A one-dimensional cluster A₂B₂ with contact forces

The real line holds two bosons A of mass 2 and two bosons B of mass 1. H = Σpᵢ²/2mᵢ + Σgᵢⱼδ(xᵢ − xⱼ) over six pairs (ħ = 1), where g(AA) = −1, g(AB) = −4 and g(BB) = −2. Is A₂B₂ stable, and where is the bottom E of its spectrum?

Decimal bounds, including those on the margin of stability, are rounded outwards (lower ones down, upper ones up). Percentages come from the printed bounds.

A pair of reduced mass μ has the cusp exp(−κ|x|), with κ = −μg: κ(AA) = 1 × 1 = 1, κ(AB) = 4 × 2/3 = 8/3 and κ(BB) = 2 × 1/2 = 1. So A₂ is bound at −½ × 1 × 1 = −1/2, AB is bound at −½ × 8/3 × 4 = −16/3 and B₂ is bound at −½ × 1 × 2 = −1.

Hall–Post: the internal kinetic energy is the sum of the pairs' relative ones with weights (mᵢ + mⱼ)/6, and each weight divides that pair's energy. That gives E ≥ −(1/2)/(2/3) − 4 × (16/3)/(1/2) − 1/(1/3) = −557/12 ≥ −46.4167.

Barta: E is at least the least Hψ/ψ of any positive ψ. The product ψ of the six cusps cancels every δ, and decays in each gap at the rate a = Σκ of the pairs spanning it. With vᵢ = −∂ᵢ ln ψ/mᵢ, the four orderings up to reflection have
ordering | a | v | Hψ/ψ = −Σ½mv² | probability
AABB | 19/3, 32/3, 19/3 | −19/6, −13/6, 13/3, 19/3 | −361/36 − 169/36 − 169/18 − 361/18 = −265/6 | 11/43
ABAB | 19/3, 22/3, 19/3 | −19/6, −1, 1/2, 19/3 | −361/36 − 1/2 − 1/4 − 361/18 = −185/6 | 16/43
ABBA | 19/3, 22/3, 19/3 | −19/6, −1, 1, 19/6 | −361/36 − 1/2 − 1/2 − 361/36 = −379/18 | 8/43
BAAB | 19/3, 22/3, 19/3 | −19/3, −1/2, 1/2, 19/3 | −361/18 − 1/4 − 1/4 − 361/18 = −731/18 | 8/43
The least value, in AABB, proves E ≥ −265/6 ≥ −44.1667. The probabilities go as 1/Πa, halved for ABBA and BAAB with no separate mirror image, and averaging gives E ≤ −2945/86 ≤ −34.2441.

The v need not be a gradient. Squaring ∂ᵢ + mᵢvᵢ proves E ≥ −max Σ½mv² whenever the separation speeds of two neighbours, before and after their exchange, add up to at least −2g: 2 for AA, 8 for AB and 4 for BB. The optimum rounds to this, with v reversed and negated in mirror images.
ordering | v | Σ½mv²
AABB | −2.87, −1.87, 3.73, 5.73 | 35.1067
ABAB | −3.76, −1.14, 1.26, 6.13 | 35.16345
ABBA | −4.13, −1, 1, 4.13 | 35.1138
BAAB | −5.88, −0.5, 0.5, 5.88 | 35.0744
In ABAB, for instance, AB has 2.62 + 5.38 = 8 with BAAB, BA has 2.4 + 5.6 = 8 with AABB and AB has 4.87 + 3.13 = 8 with ABBA. Hence E ≥ −35.16345.

For an upper bound, let the rate in a gap depend freely on the two groups that it separates: a = 6.9 for A–AB₂, 6.1 for B–A₂B, 10.1 for A₂–B₂ and 7.9 for AB–AB.
ordering | probability | v | Σ½mv² | contacts Σga
AABB | 0.2804 | −3.45, −1.6, 4, 6.1 | 41.07 | −6.9 − 40.4 − 12.2 = −59.5
ABAB | 0.3585 | −3.45, −1, 0.9, 6.1 | 31.82 | −27.6 − 31.6 − 24.4 = −83.6
ABBA | 0.1584 | −3.45, −1, 1, 3.45 | 24.81 | −27.6 − 15.8 − 27.6 = −71
BAAB | 0.2027 | −6.1, −0.9, 0.9, 6.1 | 38.83 | −24.4 − 7.9 − 24.4 = −56.7
The unrounded entries give E ≤ −34.6716, and sums of 3, 8 and 24 such functions, with identical particles told apart and then symmetrized, give −34.7749, −34.8305 and −34.8401 (1.0 s).

Against E ≤ −34.8401, relative gaps are 33% for Hall–Post, 27% for Barta and 0.80% for the unrounded v, whose bound is −35.1200 (8 ms). Uncertified, the optimum's multipliers (and the trial state) give probability 0.342 (0.357) to ABAB, 0.313 (0.294) to AABB and 0.218 (0.206) to BAAB, the trial state's three likeliest orderings, while ⟨δ⟩ is 3.30 (3.47) for AA, 3.81 (3.77) for AB and 2.97 (2.94) for BB.

The same bound on the fragments gives thresholds of at least −14.4876 for A + AB₂, at least −14.1450 for B + A₂B, −32/3 for AB + AB and −3/2 for A₂ + B₂. So A₂B₂ is stable, by at least 20.3525, or about 58% of |E|.